Three-index conditions on a few orbitals: singlet PO⁻ at 1.9 Å, (12e, 8o)

The bond is stretched from 1.57 to 1.9 Å. H is the Coulomb Hamiltonian of 12 electrons in the 8 natural orbitals of a ¹A₁ CASSCF/cc-pVDZ solution, with 6 inner orbitals (4 a₁, 1 b₁, 1 b₂) kept full. This finite model is defined by its integrals in double precision, and its lower bounds say nothing about the continuum.

Orbitals (C2v labels; main atomic weights):
1 (b₁): π; O 2p 61%, P 3p 39%
2 (a₁): O 2sσ
3 (a₁): σ on P; P 3s 81%
4 (b₁): π*; P 3p 60%, O 2p 39%
5 (a₁): σ; O 2p 67%, P 3p 32%
6 (b₂): π; O 2p 63%, P 3p 36%
7 (b₂): π*; P 3p 62%, O 2p 36%
8 (a₁): σ*; P 3p 59%, O 2p 27%

The determinant Φ with occupations |22222200⟩ lies at −415.4394 hartree. E is H's lowest singlet eigenvalue, in millihartree (mEh) from there, and −E will be called the correlation energy. On which orbitals must T1 and T2′ be imposed to mend the DQG lower bound?

Energy bounds are rounded outwards (lower ones down, upper ones up). The gaps and percentages that follow come from the printed numbers.

⟨H⟩ is linear in the one- and two-electron density matrices (the moments), so its minimum under conditions that every state obeys is a lower bound, here certified in interval arithmetic. The minimizing moments are called the optimum. With annihilators a, occupations n = a†a and their total N, ⟨B†B⟩ ≥ 0 for any linear combination B of monomials aa (D), a†a† (Q) or a†a (G). For aaa (T1) or a†aa (T2), the three-electron terms cancel in ⟨B†B + BB†⟩ ≥ 0. T2′ is ⟨B†B + CC†⟩ ≥ 0, where C is of type a†aa and B adds single annihilators to it. The moments are spin-invariant, and obey the sum rules ⟨X(N − 12)⟩ = ⟨XS_z⟩ = 0 for X = 1 or a†a.

Full CI (104 ¹A₁ functions) gives a state Ψ with the leading weights |22222200⟩ 0.864, |22222020⟩ 0.076, |22221111⟩ 0.029, |22220202⟩ 0.014, |22202220⟩ 0.0057, |22220022⟩ 0.0044 and occupations 1.999, 1.998, 1.995, 1.988, 1.932, 1.806, 0.210, 0.072. Ψ proves E ≤ −128.630 and is numerically exact, so a lower bound's gap to that is its own slack. DQG gives E ≥ −137.28 in 0.2 s, a gap of 8.65 mEh, or 6.7% of the correlation energy.

Restricted to k orbitals, T1 and T2′ are matrices with one row for each operator, or k(2k² − k + 1) spin-adapted rows. The DQG optimum, with (uncertified) occupations 1.996, 1.998, 1.992, 1.978, 1.921, 1.793, 0.237, 0.085, violates them by over 10⁻⁵ on 11 of the 28 pairs, 47 of the 56 triples and 70 of the 70 quadruples of orbitals. An eigenvalue is the least value of a condition's mean square over B with coefficients of norm 1. Each line below adds the conditions on one of the most violated sets to DQG, or on all sets of a size at once, as separate matrices.
orbitals | rows | lowest eigenvalue | E ≥ | DQG gap closed
{5,7} | 14 | −0.010 | −137.20 | 0.9%
{6,8} | 14 | −0.0053 | −137.18 | 1.2%
{5,7,8} | 48 | −0.011 | −136.76 | 6.0%
{5,6,7} | 48 | −0.011 | −137.14 | 1.6%
{2,5,7} | 48 | −0.010 | −137.15 | 1.5%
{5,6,7,8} | 116 | −0.020 | −135.34 | 22%
{3,5,6,7} | 116 | −0.011 | −136.94 | 3.9%
{2,5,7,8} | 116 | −0.011 | −136.63 | 7.5%
{3,5,7,8} | 116 | −0.011 | −136.52 | 8.8%
all pairs | 392 | – | −136.99 | 3.4%
all triples | 2688 | – | −136.34 | 11%
all quadruples | 8120 | – | −134.55 | 32%

Now grow the best of those quadruples, 5 [σ], 6 [π], 7 [π*] and 8 [σ*], by adding each time the orbital that exposes the lowest eigenvalue. The DQG optimum violates T1 on the set. Take B₁ = a₇↓a₇↑a₅↑ and B₂ = a₈↑a₇↑a₆↓ (braces are anticommutators).
rounded mean of | Ψ | DQG
{B₁†, B₁} = n₅↑n₇↑n₇↓ + (1−n₅↑)(1−n₇↑)(1−n₇↓) = 1 − n₅↑ − n₇↑ − n₇↓ + n₅↑n₇↑ + n₅↑n₇↓ + n₇↑n₇↓ | 0.0979 | 0.1150
{B₂†, B₂} = n₆↓n₇↑n₈↑ + (1−n₆↓)(1−n₇↑)(1−n₈↑) | 0.0080 | 0.0060
{B₁†, B₂} = [n₇↑ + (1−n₇↑)]a†₅↑a†₇↓a₈↑a₆↓ = a†₅↑a†₇↓a₈↑a₆↓ | 0.0235 | 0.0295
In the last column the cross term's size exceeds the Cauchy–Schwarz limit √(0.1150×0.0060) = 0.0263. For B = B₁ − 4B₂, ⟨B†B + BB†⟩ = 0.1150 + 16×0.0060 − 8×0.0295 = −0.0250, against 0.0379 in Ψ.
The DQG optimum violates T2′ on the set. Take B₁ = a†₇↓a₈↑a₇↑ and B₂ = a†₅↓a₈↑a₅↑.
rounded mean of | Ψ | DQG
{B₁†, B₁} = n₇↑(1−n₇↓)n₈↑ + (1−n₇↑)n₇↓(1−n₈↑) = n₇↓ − n₇↑n₇↓ + n₇↑n₈↑ − n₇↓n₈↑ | 0.008 | 0.003
{B₂†, B₂} = n₅↑(1−n₅↓)n₈↑ + (1−n₅↑)n₅↓(1−n₈↑) | 0.003 | 0.003
{B₁†, B₂} = [n₈↑ + (1−n₈↑)]a†₅↓a†₇↑a₇↓a₅↑ = a†₅↓a†₇↑a₇↓a₅↑ | 0.005 | 0.008
For B = B₁ − B₂, the last column gives ⟨B†B + BB†⟩ = 0.003 + 0.003 − 2×0.008 = −0.010, against 0.001 in Ψ. With 116 rows on {5,6,7,8} (0.3 s), E ≥ −135.34: 22% of the DQG gap is closed.

Adding orbital 1, 2, 3 or 4 would expose an eigenvalue of −0.0037, −0.0038, −0.0059 or −0.0023, so 3 [σ on P] is next. The previous optimum violates T2′ on the enlarged set. For B = a†₃↓a₇↑a₃↑, {B†, B} = n₃↑(1−n₃↓)n₇↑ + (1−n₃↑)n₃↓(1−n₇↑) = n₃↓ − n₃↑n₃↓ + n₃↑n₇↑ − n₃↓n₇↑ has the mean 0.0001 in Ψ, but −0.0004 in that optimum. With 230 rows on {3,5,6,7,8} (0.5 s), E ≥ −134.14: 36% of the DQG gap is closed.

Adding orbital 1, 2 or 4 would expose an eigenvalue of −0.0027, −0.0019 or −0.0031, so 4 [π*] is next. The previous optimum violates T2′ on the enlarged set. Take B₁ = a†₇↓a₈↑a₇↑, B₂ = a†₄↓a₈↑a₄↑ and B₃ = a†₅↓a₈↑a₅↑.
rounded mean of | Ψ | optimum
{B₁†, B₁} = n₇↑(1−n₇↓)n₈↑ + (1−n₇↑)n₇↓(1−n₈↑) = n₇↓ − n₇↑n₇↓ + n₇↑n₈↑ − n₇↓n₈↑ | 0.00764 | 0.01879
{B₂†, B₂} = n₄↑(1−n₄↓)n₈↑ + (1−n₄↑)n₄↓(1−n₈↑) | 0.00014 | 0.01030
{B₃†, B₃} = n₅↑(1−n₅↓)n₈↑ + (1−n₅↑)n₅↓(1−n₈↑) | 0.00304 | 0.00353
{B₁†, B₂} = [n₈↑ + (1−n₈↑)]a†₄↓a†₇↑a₇↓a₄↑ = a†₄↓a†₇↑a₇↓a₄↑ | 0.00000 | −0.01045
{B₁†, B₃} = [n₈↑ + (1−n₈↑)]a†₅↓a†₇↑a₇↓a₅↑ = a†₅↓a†₇↑a₇↓a₅↑ | 0.00455 | 0.00523
{B₂†, B₃} = [n₈↑ + (1−n₈↑)]a†₄↑a†₅↓a₅↑a₄↓ = a†₄↑a†₅↓a₅↑a₄↓ | 0.00003 | 0.00057
For B = 2B₁ + 2B₂ − 3B₃, the last column gives ⟨B†B + BB†⟩ = 4×0.01879 + 4×0.01030 + 9×0.00353 − 8×0.01045 − 12×0.00523 − 12×0.00057 = −0.00507, against 0.00352 in Ψ. With 402 rows on {3,4,5,6,7,8} (0.8 s), E ≥ −133.67: 42% of the DQG gap is closed.

Adding orbital 1 or 2 would expose an eigenvalue of −0.0047 or −0.0023, so 1 [π] is next. The previous optimum violates T2′ on the enlarged set. Take B₁ = a†₆↓a₄↑a₁↑, B₂ = a†₄↓a₆↑a₁↑ and B₃ = a†₁↓a₇↑a₁↑.
rounded mean of | Ψ | optimum
{B₁†, B₁} = n₁↑n₄↑(1−n₆↓) + (1−n₁↑)(1−n₄↑)n₆↓ = n₆↓ + n₁↑n₄↑ − n₁↑n₆↓ − n₄↑n₆↓ | 0.0969 | 0.0923
{B₂†, B₂} = n₁↑(1−n₄↓)n₆↑ + (1−n₁↑)n₄↓(1−n₆↑) | 0.0060 | 0.0209
{B₃†, B₃} = n₁↑(1−n₁↓)n₇↑ + (1−n₁↑)n₁↓(1−n₇↑) | 0.0002 | 0.0015
{B₁†, B₂} = −[n₁↑ + (1−n₁↑)]a†₄↑a†₄↓a₆↓a₆↑ = −a†₄↑a†₄↓a₆↓a₆↑ | −0.0214 | −0.0271
{B₁†, B₃} = −[n₁↑ + (1−n₁↑)]a†₁↓a†₄↑a₇↑a₆↓ = −a†₁↓a†₄↑a₇↑a₆↓ | −0.0014 | −0.0011
{B₂†, B₃} = −[n₁↑ + (1−n₁↑)]a†₁↓a†₆↑a₇↑a₄↓ = −a†₁↓a†₆↑a₇↑a₄↓ | 0.0000 | −0.0051
For B = B₁ + 3B₂ + 7B₃, the last column gives ⟨B†B + BB†⟩ = 0.0923 + 9×0.0209 + 49×0.0015 − 6×0.0271 − 14×0.0011 − 42×0.0051 = −0.0383, against 0.0127 in Ψ. With 644 rows on {1,3,4,5,6,7,8} (1.4 s), E ≥ −131.75: 64% of the DQG gap is closed.

Orbital 2 [O 2sσ] comes last. The previous optimum violates T2′ on the enlarged set. Take B₁ = a†₇↓a₃↑a₂↑, B₂ = a†₃↓a₇↑a₂↑ and B₃ = a†₂↓a₇↑a₂↑.
rounded mean of | Ψ | optimum
{B₁†, B₁} = n₂↑n₃↑(1−n₇↓) + (1−n₂↑)(1−n₃↑)n₇↓ = n₇↓ + n₂↑n₃↑ − n₂↑n₇↓ − n₃↑n₇↓ | 0.89352 | 0.89020
{B₂†, B₂} = n₂↑(1−n₃↓)n₇↑ + (1−n₂↑)n₃↓(1−n₇↑) | 0.00196 | 0.00200
{B₃†, B₃} = n₂↑(1−n₂↓)n₇↑ + (1−n₂↑)n₂↓(1−n₇↑) | 0.00010 | 0.00020
{B₁†, B₂} = −[n₂↑ + (1−n₂↑)]a†₃↑a†₃↓a₇↓a₇↑ = −a†₃↑a†₃↓a₇↓a₇↑ | 0.03577 | 0.03761
{B₁†, B₃} = [n₂↑ + (1−n₂↑)]a†₂↓a†₃↑a₇↓a₇↑ = a†₂↓a†₃↑a₇↓a₇↑ | −0.00340 | −0.00625
{B₂†, B₃} = −[n₂↑n₇↑ − (1−n₂↑)(1−n₇↑)]a†₂↓a₃↓ = (1 − n₂↑ − n₇↑)a†₂↓a₃↓ | −0.00004 | 0.00016
For B = B₁ − 16B₂ + 21B₃, the last column gives ⟨B†B + BB†⟩ = 0.89020 + 256×0.00200 + 441×0.00020 − 32×0.03761 − 42×0.00625 − 672×0.00016 = −0.08314, against 0.17882 in Ψ. With 968 rows on {1,2,3,4,5,6,7,8} (2.5 s), E ≥ −129.724: 87% of the DQG gap is closed, and 1.094 mEh (0.85% of the correlation energy) is left.

Leaving one orbital out loses part of the full gain, from DQG to T1 and T2′ on all orbitals:
orbital | occupation in Ψ | E ≥ | share of the full gain lost
1 [π] | 1.999 | −132.12 | 32%
2 [O 2sσ] | 1.998 | −131.75 | 27%
3 [σ on P] | 1.995 | −133.19 | 46%
4 [π*] | 1.988 | −132.19 | 33%
5 [σ] | 1.932 | −136.22 | 86%
6 [π] | 1.806 | −135.42 | 75%
7 [π*] | 0.210 | −135.40 | 75%
8 [σ*] | 0.072 | −135.90 | 82%

So 7 of the 8 orbitals, with 67% of the rows, bring 73% of what all 8 gain.